Bounds without integrals for a linear rotor in an axial field

(a) A linear rotor has H = L² + V with V = −2 cos²θ, in units of its rotational constant. E₀ is its lowest energy with L_z = 1. Enclose E₀ between the extremes of local energies.
(b) As in (a), with V = −6 cos²θ.
(c) As in (a), with V = −16 cos²θ.

Bounds are rounded outwards (lower ones down, upper ones up). Gaps and percentages come from the rounded numbers as printed.

(a) Writing ψ = f(θ) sin θ e^(iϕ) turns H into −∇² + V on f, where ∇²f = f″ + 3f′ cot θ, with weight sin³θ, and V gains the constant 2. With c = cos θ ∈ [−1, 1] and the constant 2 included, V = 2 − 2c².

The positive function φ = exp(−∫W dθ) has the local energy U = Hφ/φ = V + div W − W², where div W = W′ + 3W cot θ. Barta's inequality gives E₀ ≥ inf U. If φ has finite energy, its energy is an average of U, so E₀ ≤ sup U too.

With W = ac sin θ, U = a²c⁴ + (−a² + 5a − 2)c² + 2 − a, and inf U is largest near a = 0.419. For W = (5c/12) sin θ,
  div W = 25c²/12 − 5/12 and W² = 25c²/144 − 25c⁴/144
  U = 25c⁴/144 − 13c²/144 + 19/12
  U − 3143/2000 = 25c⁴/144 − 13c²/144 + 71/6000 = (25/144)(c² − 13/50)² + 7/72000 ≥ 0
so E₀ ≥ 3143/2000 = 1.5715.

The same form can make sup U small instead. For W = (2c/5) sin θ,
  div W = 2c² − 2/5 and W² = 4c²/25 − 4c⁴/25
  U = 4c⁴/25 − 4c²/25 + 8/5
  8/5 − U = 4c²/25 − 4c⁴/25 = (4/25)c²(1 − c²) ≥ 0
so E₀ ≤ 8/5 = 1.6. Here φ is smooth and bounded.

With W = (bc³ + ac) sin θ, U = b²c⁸ + (2ab − b²)c⁶ + (a² − 2ab + 7b)c⁴ + (−a² + 5a − 3b − 2)c² + 2 − a, and inf U is largest near a = 0.419 and b = −0.0242. For W = (21c/50 − c³/40) sin θ,
  div W = −7c⁴/40 + 87c²/40 − 21/50 and W² = −c⁸/1600 + 173c⁶/8000 − 987c⁴/5000 + 441c²/2500
  U = c⁸/1600 − 173c⁶/8000 + 14c⁴/625 − 7c²/5000 + 79/50
  U − 3159/2000 = (49/50000)(c² − 5/7)² + c⁴(1 − c²)(21/1000 − c²/1600) + 21c⁴/50000 ≥ 0
so E₀ ≥ 3159/2000 = 1.5795.

So 1.5795 ≤ E₀ ≤ 1.6000, a gap of 0.57% of the height above the bottom of the well (3.58). Numerically (uncertified) E₀ ≈ 1.58071. On the same scale the lower bounds 1.5715 and 1.5795 miss it by 0.26% and 0.034%, and the upper by 0.54%.

(b) With c = cos θ ∈ [−1, 1] and the constant 2 included, V = 2 − 6c².

With W = ac sin θ, U = a²c⁴ + (−a² + 5a − 6)c² + 2 − a, and inf U is largest near a = 1.33. For W = (4c/3) sin θ,
  div W = 20c²/3 − 4/3 and W² = 16c²/9 − 16c⁴/9
  U = 16c⁴/9 − 10c²/9 + 2/3
  U − 71/144 = 16c⁴/9 − 10c²/9 + 25/144 = (16/9)(c² − 5/16)² ≥ 0
so E₀ ≥ 71/144 > 0.493.

The same form can make sup U small instead. For W = (6c/5) sin θ,
  div W = 6c² − 6/5 and W² = 36c²/25 − 36c⁴/25
  U = 36c⁴/25 − 36c²/25 + 4/5
  4/5 − U = 36c²/25 − 36c⁴/25 = (36/25)c²(1 − c²) ≥ 0
so E₀ ≤ 4/5 = 0.8. Here φ is smooth and bounded.

With W = (bc³ + ac) sin θ, U = b²c⁸ + (2ab − b²)c⁶ + (a² − 2ab + 7b)c⁴ + (−a² + 5a − 3b − 6)c² + 2 − a, and inf U is largest near a = 1.38 and b = −0.236. For W = (11c/8 − 9c³/40) sin θ,
  div W = −63c⁴/40 + 151c²/20 − 11/8 and W² = −81c⁸/1600 + 1071c⁶/1600 − 803c⁴/320 + 121c²/64
  U = 81c⁸/1600 − 1071c⁶/1600 + 299c⁴/320 − 109c²/320 + 5/8
  U − 117/200 = (c² − 1/4)²[(1 − c²)(1899/3200 − 81c²/1600) + 403/25600] + 27c²/6400 + 789/409600 ≥ 0
so E₀ ≥ 117/200 = 0.585.

So 0.585 ≤ E₀ ≤ 0.800, a gap of 3.3% of the height above the bottom of the well (6.61). Numerically (uncertified) E₀ ≈ 0.6067. On the same scale the lower bounds 0.493 and 0.585 miss it by 1.7% and 0.33%, and the upper by 2.9%.

(c) With c = cos θ ∈ [−1, 1] and the constant 2 included, V = 2 − 16c².

With W = ac sin θ, U = a²c⁴ + (−a² + 5a − 16)c² + 2 − a, and inf U is largest near a = 3.14. For W = 3c sin θ,
  div W = 15c² − 3 and W² = 9c² − 9c⁴
  U = 9c⁴ − 10c² − 1
  U + 34/9 = 9c⁴ − 10c² + 25/9 = 9(c² − 5/9)² ≥ 0
so E₀ ≥ −34/9 > −3.78.

The same form can make sup U small instead. For W = 3c sin θ,
  div W = 15c² − 3 and W² = 9c² − 9c⁴
  U = 9c⁴ − 10c² − 1
  −1 − U = 10c² − 9c⁴ = c²(10 − 9c²) ≥ 0
so E₀ ≤ −1. Here φ is smooth and bounded.

With W = (bc³ + ac) sin θ, U = b²c⁸ + (2ab − b²)c⁶ + (a² − 2ab + 7b)c⁴ + (−a² + 5a − 3b − 16)c² + 2 − a, and inf U is largest near a = 3.96 and b = −1.26. For W = (4c − 5c³/4) sin θ,
  div W = −35c⁴/4 + 95c²/4 − 4 and W² = −25c⁸/16 + 185c⁶/16 − 26c⁴ + 16c²
  U = 25c⁸/16 − 185c⁶/16 + 69c⁴/4 − 33c²/4 − 2
  U + 163/50 = (c² − 7/20)²[(1 − c²)(285/32 − 25c²/16) + 83/256] + (1/2)(c² − 81/160)² + 23/20480 ≥ 0
so E₀ ≥ −163/50 = −3.26.

The same form can make sup U small instead. For W = (23c/5 − 12c³/5) sin θ,
  div W = −84c⁴/5 + 151c²/5 − 23/5 and W² = −144c⁸/25 + 696c⁶/25 − 1081c⁴/25 + 529c²/25
  U = 144c⁸/25 − 696c⁶/25 + 661c⁴/25 − 174c²/25 − 13/5
  −5/2 − U = (c² − 7/12)²[c²(528/25 − 144c²/25) + 4/25] + (41/900 − c²/25) ≥ 0
so E₀ ≤ −5/2 = −2.5. Here φ is smooth and bounded.

So −3.26 ≤ E₀ ≤ −2.50, a gap of 5.8% of the height above the bottom of the well (13.1). Numerically (uncertified) E₀ ≈ −2.909. On the same scale the lower bounds −3.78 and −3.26 miss it by 6.6% and 2.7%, and the upper bounds −1.00 and −2.50 by 15% and 3.1%.